Weighted clusters for a compass-type model on the hexaboride net, K = (−1, −1, −1)

Spins 1/2 with Pauli matrices σ = (X, Y, Z) sit on the infinite hexaboride net (octahedra joined into a cubic array). Its 3D cell has six sites (A1 to A6), and A4(1,0,0) is A4 shifted by (1,0,0) cells. Each cell's 15 bonds form three symmetry classes:
class 1, K₁ = −1: x-bonds A1–A2, A1–A5, A2–A5, A3–A4, A3–A6, A4–A6 (making triangles)
class 2, K₂ = −1: y-bonds A1–A3, A1–A6, A2–A3, A2–A4, A4–A5, A5–A6 (making hexagons)
class 3, K₃ = −1: y-bonds A1–A4(1,0,0), A2–A6(0,0,1), A3–A5(0,1,0) (making dimers)
H = Σ K σᵞᵢσᵞⱼ counts each bond once. Here γ is the bond's own axis. Bound the ground-state energy per site, e.

Bounds are rounded outwards (lower ones down, upper ones up). Unless stated otherwise, gaps and percentages come from the printed numbers.

Let k₁, k₂, k₃ be the means of ⟨σᵞσᵞ⟩ over each class. Then e = −k₁ − k₂ − 0.5 k₃. A site's half of its bonds splits by axis into anticommuting sums, with norms (1, 1.5) at A1. Their squares add, so e ≥ −√(1² + 1.5²) ≥ −1.8028.

Any state bounds e from above. These repeat a unit along the given cell vectors, perhaps with commuting or disjoint gates on top, so that interval arithmetic can evaluate them on the infinite lattice.
optimized unit | repeated by | e ≤
six unentangled spins | (1,0,0) (0,1,0) (0,0,1) | −1.5 + 10⁻⁶
six spins with 15 commuting gates exp(−iθSᶻSᶻ), one a bond, in local axes | (1,0,0) (0,1,0) (0,0,1) | −1.5993
one 12-site cluster | (1,1,0) (1,0,1) (0,1,1) | −1.6011
one 12-site cluster joined by three 4-site gates | (1,0,0) (0,1,0) (0,0,2) | −1.6012

For Anderson's cluster bound, spread one cell's total couplings, −6 for k₁, −6 for k₂ and −3 for k₃, over the matching terms in a cluster, to make an operator W. Averaged over its symmetry copies, ⟨W⟩ = 6e in the ground state, so e ≥ λ/6 for its lowest eigenvalue λ. The weights can be tuned, and other terms added with weights that cancel over equivalent places, since neither changes that average. These are five of 38 clusters tried with tuned weights, each the best trade-off of bound and simplicity in its size range, except IV, picked as a weaker contrast:
I, A1 with its five neighbours: A1, A4(1,0,0), A2, A5, A3, A6
II, A1 with its five neighbours and two further sites: A1, A4(1,0,0), A2, A5, A3, A6, A3(1,0,0), A6(1,0,0)
III, A1 with its five neighbours and four further sites: A1, A4(1,0,0), A2, A5, A4, A3, A6, A3(1,0,0), A6(1,0,0), A1(1,0,0)
IV, a square with its six neighbours: A1, A2, A4, A6, A3, A5, A1(−1,0,0), A2(0,0,−1), A4(1,0,0), A6(0,0,1)
V, a class-3 bond with its eight neighbours and four further sites: A1, A4(1,0,0), A2, A5, A3(1,0,0), A6(1,0,0), A4, A1(1,0,0), A1(−1,0,0), A4(2,0,0), A3, A6, A2(1,0,0), A5(1,0,0)

The table has certified lower bounds on e, with the number of free weights in brackets. The gap is from a row's best bound to the best trial state's energy, relative to that energy's magnitude, 1.6012.
cluster | sites | bonds by class | equal weights | tuned weights | added pair terms | added four-site terms | gap | seconds
I | 6 | 4+4+1 | −1.6811 | −1.6567 (3) | −1.6291 (9) | −1.6291 (24) | 1.7% | 0.3
II | 8 | 7+4+1 | −1.7761 | −1.6250 (5) | −1.6031 (18) | not run | 0.12% | 0.7
III | 10 | 9+8+1 | −1.6354 | −1.6046 (8) | −1.6027 (39) | not run | 0.094% | 5
IV | 10 | 6+6+4 | −1.6301 | −1.6292 (2) | −1.6291 (15) | not run | 1.7% | 0.4
V | 14 | 12+12+3 | −1.6243 | −1.6028 (6) | −1.6018 (30) | not run | 0.037% | 31
On V, tuned weights close 93% of the gap from −1.6243 and added pair terms 4.3%. The 8 sites of II beat the 10 of IV by 0.026.

Number the sites of III from 1 to 10. Each row's terms share its weight evenly.
for | terms | equal weight | mean in a ground state of that W | tuned weight
k₁ | 1–3, 1–4 | −4/3 | 0.191 | −2.74
k₁ | 2–8, 2–9 | −4/3 | 0.288 | −1.1
k₁ | 3–4 | −2/3 | 0.338 | −0.29
k₁ | 5–6, 5–7 | −4/3 | 0.351 | −1.19
k₁ | 6–7 | −2/3 | 0.343 | −0.79
k₁ | 8–9 | −2/3 | 0.488 | 0.11
k₂ | 1–6, 1–7 | −1.5 | 0.874 | −3.12
k₂ | 3–5, 4–5 | −1.5 | 0.861 | −1.33
k₂ | 3–6, 4–7 | −1.5 | 0.853 | −1.55
k₂ | 8–10, 9–10 | −1.5 | 0.854 | 0
k₃ | 1–2 | −3 | 0.921 | −3
Equal weights let k₁ be 0.191 on 1–3 but 0.488 on the equivalent 8–9. Tuning gives these two terms the weights −1.4 and 0.11, and both means become 0.247 in a mixture of the tuned W's lowest states. With these rounded weights, interval Cholesky factorization proves W ≥ −9.6300, so e ≥ −1.6050. The table's −1.6046 comes from a separate certificate, with the weights tuned to seven decimals.

That optimum still tells apart operators that the lattice makes equivalent. Added terms equalize the sets (a) and (b) in turn, each the best of up to four tried, using ten of the 31 further free weights.
set | added terms | mean just before its turn | weight
(a) | Y₁Y₃, Y₁Y₄ | 0.939 | −0.636
(a) | Y₂Y₉, Y₂Y₈ | 0.000 | −0.912
(a) | Y₃Y₄ | 0.936 | −0.798
(a) | Y₅Y₇, Y₅Y₆ | 0.939 | 0.232
(a) | Y₆Y₇ | 0.943 | 2.114
(a) | Y₈Y₉ | 0.892 | 0
(b) | Z₁Z₃, Z₁Z₄ | −0.187 | −0.14
(b) | Z₂Z₉, Z₂Z₈ | −0.190 | −2.129
(b) | Z₃Z₄ | −0.185 | 1.415
(b) | Z₅Z₇, Z₅Z₆ | −0.187 | −0.16
(b) | Z₆Z₇ | −0.185 | 0.708
(b) | Z₈Z₉ | −0.189 | 0.306
The eleven earlier weights are now −4.281, −3.173, 1.54, −0.494, −0.271, 0.679, −5.134, −0.358, −0.508, 0, −3. With this rounding, W ≥ −9.6176, so e ≥ −1.6030, a gain of 0.002. With unrounded weights, the two steps bring 57% and 43% of the gain. The table's −1.6027 comes from a separate certificate, with all 39 free weights tuned to seven decimals.

The best lower bound is the table's entry for V with added pair terms, whose certificate isn't printed. So −1.6018 ≤ e ≤ −1.6012. Diagonalizing 12 sites with periods (1,0,0) (0,1,1) (0,1,−1) gives an uncertified −1.6027, which the lower bound rules out for the infinite lattice.

Retuning cluster III, without added terms, at other values of K₃ gives these bounds, beside its uncertified means:
K₃ | e ≥ | k₁ | k₂ | k₃
−1.75 | −1.9540 | 0.18 | 0.95 | 0.95
−1.5 | −1.8359 | 0.19 | 0.94 | 0.94
−1.25 | −1.7192 | 0.22 | 0.92 | 0.93
−0.75 | −1.4931 | 0.29 | 0.88 | 0.88
−0.5 | −1.3867 | 0.35 | 0.83 | 0.82
0 | −1.2153 | 0.61 | 0.61 | 0.03
Used as a trial state at another K₃, the original ground state has energy e + (0.5 k₃)(K₃ + 1), which can't be below that row's bound. Since e ≤ −1.6012, K₃ = −0.75 gives k₃ ≥ (−1.4931 + 1.6012)/0.125 ≥ 0.864 and K₃ = −1.5 gives k₃ ≤ (−1.8359 + 1.6012)/(−0.25) ≤ 0.939.